Replacing the long-range repulsion in a C₁₂H₁₂ hydrocarbon with one hexagon by a short-range lower bound

The molecule is C₁₂H₁₂, with the SMILES C=CC(=C)C=Cc1ccccc1. Its 12 carbons, numbered in that order, have one π orbital each, and the 12 bonds are 1–2–3–4, 5–6–…–12, 3–5 and 7–12. The Hamiltonian is H = −Σ tᵢⱼhᵢⱼ + U Σ nᵢ↑nᵢ↓ + Σ Vᵢⱼ(nᵢ − 1)(nⱼ − 1), where hᵢⱼ = Σσ (c†ᵢσ cⱼσ + h.c.) hops along a bond. The hopping tᵢⱼ is 2.6 eV on 1–2, 3–4 and 5–6, 2.2 eV on 2–3, 3–5 and 6–7, and 2.4 eV on the other bonds, with U = 11.13 eV. The geometry is idealized as flat, with bonds of 1.4 Å, regular rings, radial bonds from the rings and 120° angles in the chains; 1–2–3–5, 2–3–5–6, 3–5–6–7 and 5–6–7–12 are trans. The last sum has each pair of atoms once. At r Å apart, Vᵢⱼ is the Mataga–Nishimoto form U/(1 + Ur/14.4) rounded to 0.01 eV, which at the shortest distances gives 5.35 eV at 1.40 Å, 3.87 eV at 2.425 Å and 3.52 eV at 2.80 Å.

E₀ is the lowest energy of this finite Pariser–Parr–Pople model with 12 π electrons. How much of the repulsion can a short-range model keep, while staying below it as an operator?

Bounds are rounded outwards (lower ones down, upper ones up), and the uniform repulsion W is rounded down. Errors come from the printed numbers.

Up to one-body terms the repulsion is ½Σᵢⱼ Vᵢⱼnᵢnⱼ, with Vᵢᵢ = U. Some of its rows are:
atom 1: 11.13, 5.35, 3.87, 3.52, 2.88, 2.34, 1.95, 1.87, 1.58, 1.43, 1.47, 1.68
atom 2: 5.35, 11.13, 5.35, 3.87, 3.87, 2.88, 2.34, 2.27, 1.87, 1.65, 1.68, 1.95
atom 3: 3.87, 5.35, 11.13, 5.35, 5.35, 3.87, 2.88, 2.62, 2.09, 1.87, 1.95, 2.34
atom 4: 3.52, 3.87, 5.35, 11.13, 3.87, 3.52, 2.62, 2.27, 1.87, 1.74, 1.87, 2.27
atom 5: 2.88, 3.87, 5.35, 3.87, 11.13, 5.35, 3.87, 3.52, 2.62, 2.27, 2.34, 2.88
atom 6: 2.34, 2.88, 3.87, 3.52, 5.35, 11.13, 5.35, 3.87, 2.88, 2.62, 2.88, 3.87

Put xᵢ = nᵢ − 1, so that Σxᵢ = 0; all eigenvalues below are on such neutral vectors. If V − W is positive semidefinite on them, dropping ½x·(V − W)x can only lower the energy. This is Onsager's argument, and it leaves the repulsion W and a one-body potential. The simpler model's ground state, tried in the full H, also gives an upper bound. A uniform on-site W can be as large as V's least eigenvalue, 4.557 eV, whose charge pattern is (0.04, −0.09, 0.22, −0.11, −0.24, 0.30, −0.53, 0.39, −0.30, 0.27, −0.28, 0.33). With W = 4.55 eV, the dropped term's mean in H's numerical ground state is spread over V's eigenvectors as follows.

eigenvalue v | ⟨x²⟩ along it | ½(v − 4.55)⟨x²⟩
4.557 | 0.6274 | 0.002
4.742 | 0.5476 | 0.053
5.080 | 0.4916 | 0.130
5.402 | 0.4580 | 0.195
5.580 | 0.4713 | 0.243
6.365 | 0.3965 | 0.360
7.170 | 0.2355 | 0.309
8.384 | 0.1479 | 0.284
9.141 | 0.1998 | 0.459
11.186 | 0.1080 | 0.358
19.119 | 0.0227 | 0.165

A small semidefinite program then chooses, for each of three ranges, a W that is positive semidefinite on neutral vectors and makes that mean nearly least, and V − W ⪰ 0 is checked exactly after rounding. The longest-ranged W is not shown. The table has each entry where some W isn't 0.

atom or pair | V | W on-site | W up to one bond
1 | 11.13 | 6.26 | 7.56
2 | 11.13 | 4.57 | 6.54
3 | 11.13 | 3.72 | 6.16
4 | 11.13 | 5.62 | 6.90
5 | 11.13 | 4.65 | 5.71
6 | 11.13 | 5.48 | 5.82
7 | 11.13 | 2.92 | 6.12
8 | 11.13 | 5.47 | 6.79
9 | 11.13 | 3.90 | 7.13
10 | 11.13 | 5.47 | 6.44
11 | 11.13 | 3.70 | 7.04
12 | 11.13 | 5.93 | 6.56
1–2 | 5.35 | 0 | 1.52
2–3 | 5.35 | 0 | 0.94
3–4 | 5.35 | 0 | 0.82
3–5 | 5.35 | 0 | 0.84
5–6 | 5.35 | 0 | 0.56
6–7 | 5.35 | 0 | 0.76
7–8 | 5.35 | 0 | 1.08
7–12 | 5.35 | 0 | 1.07
8–9 | 5.35 | 0 | 1.58
9–10 | 5.35 | 0 | 1.33
10–11 | 5.35 | 0 | 1.31
11–12 | 5.35 | 0 | 1.51

Each interacting model's energy is certified by Barta's inequality in Lieb's cone of spin-reflection-positive states, in about 9.3 s. The best determinant found, which breaks spin symmetry with |n↑ − n↓| up to 0.66, gives −19.872 eV, which is 3.028 eV above the last row's upper bound. Errors are measured from that bound, as shares of this correlation energy.

W | largest eigenvalue of V − W | dropped term's mean in H's state | Σ⟨nᵢ↑nᵢ↓⟩ in the simpler model | E₀ ≥ | E₀ ≤ | lower bound's error
none (Hartree) | 19.12 | 10.989 | 3.00 | −37.404 | −19.341 | 479%
uniform on-site | 14.57 | 2.558 | 2.12 | −25.759 | −22.550 | 94%
on-site | 14.39 | 2.186 | 2.07 | −25.352 | −22.589 | 81%
up to one bond | 10.24 | 0.804 | 1.94 | −23.749 | −22.851 | 28%
up to two bonds | 8.85 | 0.310 | 1.89 | −23.226 | −22.882 | 11%
all of V | 0.00 | 0.000 | 1.85 | −22.901 | −22.900 | –

Cutting V off in the fluctuations x, while keeping the one-body potential, isn't safe. Taking U alone or U and the bonds' Vᵢⱼ as W leaves least eigenvalues of −6.57 and −8.42 eV in V − W, and gives energies of about −15.542 and −23.418 eV, the first of which is above E₀.